Choosing moments to bound the energy of a nine-site piece of the triangular lattice in the Hubbard model

The sites, with one orbital each, lie on a triangular grid:

       1
 2   3   4   5
   6       7   8   9

The 12 nearest-neighbour bonds are 2–3–4–5, 7–8–9, 1–3, 1–4, 2–6, 3–6, 4–7, 5–7 and 5–8. The Hamiltonian is H = −Σ tᵢⱼhᵢⱼ + U Σ nᵢ↑nᵢ↓, where hᵢⱼ = Σσ (c†ᵢσ cⱼσ + h.c.) hops along a bond. The hopping tᵢⱼ is 0.5 on 8–9, and 1 on the other bonds, with U = 8.

E₀ is the lowest energy of this finite lattice model with 10 electrons. Which of 11 families of constraints raise a lower bound on it most cheaply?

Bounds are rounded outwards (lower ones down, upper ones up), and in the table of candidates, shares between 1.5% and 2% are rounded down. Unless stated otherwise, gaps and percentages come from the printed numbers.

The one-electron levels are −2.980, −2.118, −0.874, −0.134, 0.727, 1 (twice), 1.446 and 1.932, so 10 free electrons close a shell below a gap of 0.273, at a total of −10.76. With the interaction, the best determinant found, which breaks spin symmetry with |n↑ − n↓| up to 0.99, gives E₀ ≤ 4.25557, and a Lanczos vector of spin 1 over 15,876 determinants gives E₀ ≤ 3.30999. Their difference, 0.94558, serves as the correlation energy.

A ground state makes the matrix ⟨A†B⟩ positive semidefinite for A, B in any list of operators, and has ⟨A†(Σnᵢ − 10)⟩ = 0, so the least ⟨H⟩ under these conditions is a lower bound. The first list has 1, cᵢσ, nᵢ, nᵢ↑nᵢ↓, cᵢ↑cᵢ↓, the spins Sᵢ and their adjoints. Averaging over spin rotations and the four permutations of the sites that preserve H leaves 173 unknown moments, and the bound is −2.41669. No state has the optimal moments found. They make site 3 empty, single and double with probabilities p₀ = 0.000, p₁ = 1.000 and p₂ = 0.000, for which Cauchy–Schwarz limits √(⟨h₁₃⟩² + ⟨h₂₃⟩² + ⟨h₃₄⟩² + ⟨h₃₆⟩²) to √(8p₁)(√p₀ + √p₂) = 0.00, yet they have √(1.345² + 0.853² + 0.702² + 0.853²) = 1.94.

At site 5 the equations of motion are
  [c₅↑, H] = −c₄↑ − c₇↑ − c₈↑ + 8n₅↓c₅↑,
  [n₅↓c₅↑, H] = 8n₅↓c₅↑ − (n₅↓c₄↑ − S⁻₅c₄↓ + c†₄↓c₅↑c₅↓) − (n₅↓c₇↑ − S⁻₅c₇↓ + c†₇↓c₅↑c₅↓) − (n₅↓c₈↑ − S⁻₅c₈↓ + c†₈↓c₅↑c₅↓).
They suggest some of these 11 candidates, each taken together with adjoints, spin-rotated images and i ↔ j:
- Hubbard operators: nᵢ↓cᵢ↑ on the 9 sites
- bond hops: c†ᵢσ cⱼσ′ on the 12 bonds
- bond pairs: cᵢσ cⱼσ′ on the 12 bonds
- spin-dressed electrons: Sᶻᵢcⱼ↑ + S⁻ᵢcⱼ↓ on the 12 bonds
- pair-dressed holes: c†ⱼ↓cᵢ↑cᵢ↓ on the 12 bonds
- spin-dressed Hubbard operators: Sᶻᵢ(nⱼ↓ − ½)cⱼ↑ + S⁻ᵢ(nⱼ↑ − ½)cⱼ↓ on the 12 bonds
- distant spin dressings: Sᶻᵢcₖ↑ + S⁻ᵢcₖ↓ on the 11 pairs i, k two bonds apart
- distant pair dressings: c†ₖ↓cᵢ↑cᵢ↓ on the 11 pairs i, k two bonds apart
- three-site operators: the spin-½ parts of c†cc, one factor per site, on the 16 connected triples
- three-site density matrices: ρ ⪰ 0 on the 16 connected triples
- stationarity conditions: ⟨[H, A†B]⟩ = 0, true of any eigenstate, for A and B of the form cᵢ↑ or nᵢ↓cᵢ↑

Each round tries every candidate left. The table gives the share of the remaining gap that it closes, and in brackets the moments that it adds. Of those that close at least 2% and a third of the round's largest share, the best per added moment is kept. A row ends when its family is kept, and too large means over 3500 moments. We stop after six rounds. Figures for sets whose bounds aren't printed use unrounded values.

candidate | round 1 | round 2 | round 3 | round 4 | round 5 | round 6
Hubbard operators | 66% (67)
bond hops | 70% (268) | 25% (252) | 3% (216) | 0.3% (162) | 0% (162) | 0.2% (140)
bond pairs | 40% (134) | <0.1% (118) | <0.1% (103) | 1% (67) | 0.1% (67) | <0.1% (67)
spin-dressed electrons | 0% (233) | 70% (281)
pair-dressed holes | 30% (212) | 3% (284) | 11% (428) | 11% (320) | 7% (470) | 8% (575)
spin-dressed Hubbard operators | 0% (257) | 32% (281) | 36% (407) | 39% (323)
distant spin dressings | 0% (173) | 12% (225) | 9% (367) | 7% (343) | 13% (485)
distant pair dressings | 3% (161) | 1.6% (219) | 2% (364) | 4% (328) | 5% (444) | 4% (538)
three-site operators | 0% (1279) | 4% (1555) | 18% (1995) | 11% (1802) | too large | too large
three-site density matrices | 84% (645) | 71% (602) | 45% (494)
stationarity conditions | 0% (86) | 1% (62) | 1% (62) | 4% (41) | 3% (41) | 1.6% (41)

round | added | moments | largest block | seconds for the kept set | E₀ ≥ | gap/correlation energy
1 | Hubbard operators | 240 | 14 | 0.06 | 1.34092 | 208%
2 | spin-dressed electrons | 521 | 30 | 0.2 | 2.72233 | 62%
3 | three-site density matrices | 1015 | 30 | 0.9 | 2.98384 | 34%
4 | spin-dressed Hubbard operators | 1338 | 46 | 1.6 | 3.11121 | 21%
5 | distant spin dressings | 1823 | 58 | 3.8 | 3.13725 | 18%
6 | pair-dressed holes | 2398 | 74 | 6.5 | 3.15067 | 17%

The spin-dressed electrons work together with the Hubbard operators: they raise the bound by under 0.001 in round 1, but by 1.38141 in round 2. Once the spin-dressed electrons are in, the gain from three-site density matrices falls from 1.407 to 0.26151. Leaving one family out of the final set multiplies its gap by 2.9 (Hubbard operators), 2.2 (spin-dressed electrons), 1.88 (three-site density matrices), 1.67 (spin-dressed Hubbard operators), 1.16 (distant spin dressings) and 1.08 (pair-dressed holes).

Here are some uncertified moments of the optima found, beside the symmetry-averaged trial state's. Spin correlations are left out where the energy needn't fix them yet.

moment | round 1 | round 2 | round 6 | trial state
⟨n₁⟩ | 1.066 | 1.126 | 1.135 | 1.162
⟨n₂⟩ | 1.105 | 1.102 | 1.110 | 1.126
⟨n₃⟩ | 1.173 | 1.126 | 1.144 | 1.162
⟨n₄⟩ | 1.137 | 1.153 | 1.166 | 1.179
⟨n₅⟩ | 1.145 | 1.141 | 1.130 | 1.105
⟨n₁↑n₁↓⟩ | 0.084 | 0.140 | 0.147 | 0.172
⟨n₂↑n₂↓⟩ | 0.122 | 0.117 | 0.123 | 0.134
⟨n₃↑n₃↓⟩ | 0.193 | 0.169 | 0.195 | 0.215
⟨n₄↑n₄↓⟩ | 0.161 | 0.189 | 0.211 | 0.224
⟨n₅↑n₅↓⟩ | 0.155 | 0.158 | 0.148 | 0.125
⟨h₁₃⟩ | 0.697 | 0.680 | 0.588 | 0.597
⟨h₁₄⟩ | 0.725 | 0.578 | 0.564 | 0.567
⟨h₂₃⟩ | 0.688 | 0.638 | 0.670 | 0.722
⟨h₂₆⟩ | 0.847 | 0.524 | 0.348 | 0.252
⟨h₃₄⟩ | 0.586 | 0.611 | 0.696 | 0.667
⟨S₁·S₃⟩ | – | −0.188 | −0.081 | −0.047
⟨S₁·S₄⟩ | – | −0.094 | −0.054 | −0.017
⟨S₂·S₃⟩ | – | −0.195 | −0.198 | −0.225
⟨S₂·S₆⟩ | – | −0.135 | 0.057 | 0.179

The mean occupations per one-electron orbital, each rounded on its own, are:

level | round 1 | round 2 | round 6 | trial state
−2.980 | 1.999 | 1.821 | 1.794 | 1.775
−2.118 | 1.945 | 1.756 | 1.732 | 1.714
−0.874 | 1.552 | 1.618 | 1.590 | 1.587
−0.134 | 1.139 | 1.209 | 1.163 | 1.115
0.727 | 0.809 | 0.864 | 0.845 | 0.900
1.000 | 0.755 | 0.901 | 0.966 | 1.000
1.446 | 0.600 | 0.544 | 0.565 | 0.542
1.932 | 0.446 | 0.385 | 0.378 | 0.369

With the multipliers checked in interval arithmetic, the families kept give 3.15067 ≤ E₀ ≤ 3.30999. For other values of U, here is the bracket with the first list and Hubbard operators, and the share of it that one more family closes.

U | −8 | −2 | 1 | 2 | 4 | 16
E₀ ≤ | −43.303 | −17.667 | −7.841 | −5.548 | −2.033 | 12.182
E₀ ≥ | −44.431 | −18.180 | −8.344 | −6.486 | −3.522 | 9.971
bond hops | 19% | 43% | 52% | 36% | 30% | 16%
bond pairs | 0% | 0% | 6% | 3% | 1% | 0%
spin-dressed electrons | 27% | 54% | 79% | 74% | 70% | 70%
pair-dressed holes | 31% | 32% | 21% | 10% | 5% | 2%
spin-dressed Hubbard operators | 24% | 22% | 24% | 20% | 22% | 44%
distant spin dressings | 1% | 7% | 8% | 3% | 7% | 17%
distant pair dressings | 4% | 9% | 2% | 1% | 2% | 1%
three-site operators | 16% | 31% | 16% | 9% | 6% | 3%
three-site density matrices | 58% | 60% | 70% | 61% | 62% | 81%
stationarity conditions | 0.3% | 1% | 3% | 2% | 1% | 1%